A sum of squares for two coupled anharmonic coordinates

(a) A particle in two dimensions has H = −∇² + V with V = x²y² + y⁴/2 + 4x² + y² (ħ²/2m = 1). E₀ is its lowest energy. Enclose E₀ between a sum of squares and a Gaussian.
(b) As in (a), with V = x²y² + y⁴ + 4x² + y².
(c) As in (a), with V = x²y² + 9y⁴ + 4x² + y².

Bounds are rounded outwards (lower ones down, upper ones up). Gaps and percentages come from the rounded numbers as printed.

(a) For any real vector field W, H = ΣAᵢ†Aᵢ + U with Aᵢ = ∂ᵢ + Wᵢ and U = V + div W − |W|². So E₀ ≥ min U.

W = (4x/3, 4y/3) has div W = 8/3 and |W|² = 16x²/9 + 16y²/9, so
  U = x²y² + y⁴/2 + 20x²/9 − 7y²/9 + 8/3
    = (1/2)(y² − 7/9)² + x²y² + 20x²/9 + 383/162
and E₀ ≥ 383/162 > 2.364.

W = (2x, 5y/4) has div W = 13/4 and |W|² = 4x² + 25y²/16, so
  U = x²y² + y⁴/2 − 9y²/16 + 13/4
    = (1/2)(y² − 9/16)² + x²y² + 1583/512
and E₀ ≥ 1583/512 > 3.091.

Upper bound. Let ψ² be Gaussian with variances (α, β) and mean 0, so that its kinetic energy is 1/(4α) + 1/(4β). Here ⟨V⟩ = αβ + 3β²/2 + 4α + β. With α = 1/4 and β = 1/3, E₀ ≤ (1 + 3/4) + (1/12 + 1/6 + 1 + 1/3) = 10/3 < 3.334.

So 3.091 ≤ E₀ ≤ 3.334, a gap of 7.3% of the zero-point energy. Numerically (uncertified) E₀ ≈ 3.3251. On the same scale the lower bounds 2.364 and 3.091 miss it by 29% and 7.0%, and the upper by 0.27%.

(b) W = (3x/2, 3y/2) has div W = 3 and |W|² = 9x²/4 + 9y²/4, so
  U = x²y² + y⁴ + 7x²/4 − 5y²/4 + 3
    = (y² − 5/8)² + x²y² + 7x²/4 + 167/64
and E₀ ≥ 167/64 > 2.60.

W = (2x, 4y/3) has div W = 10/3 and |W|² = 4x² + 16y²/9, so
  U = x²y² + y⁴ − 7y²/9 + 10/3
    = (y² − 7/18)² + x²y² + 1031/324
and E₀ ≥ 1031/324 > 3.18.

Upper bound. Here ⟨V⟩ = αβ + 3β² + 4α + β. With α = 1/4 and β = 1/4, E₀ ≤ (1 + 1) + (1/16 + 3/16 + 1 + 1/4) = 7/2 = 3.5.

So 3.18 ≤ E₀ ≤ 3.50, a gap of 9.2% of the zero-point energy. Numerically (uncertified) E₀ ≈ 3.465. On the same scale the lower bounds 2.60 and 3.18 miss it by 25% and 8.2%, and the upper by 1.0%.

(c) W = (2x, 2y) has div W = 4 and |W|² = 4x² + 4y², so
  U = x²y² + 9y⁴ − 3y² + 4
    = 9(y² − 1/6)² + x²y² + 15/4
and E₀ ≥ 15/4 = 3.75.

Upper bound. Here ⟨V⟩ = αβ + 27β² + 4α + β. With α = 1/4 and β = 1/6, E₀ ≤ (1 + 3/2) + (1/24 + 3/4 + 1 + 1/6) = 107/24 < 4.46.

So 3.75 ≤ E₀ ≤ 4.46, a gap of 16% of the zero-point energy. Numerically (uncertified) E₀ ≈ 4.417. On the same scale the lower bound misses it by 15%, and the upper by 0.97%.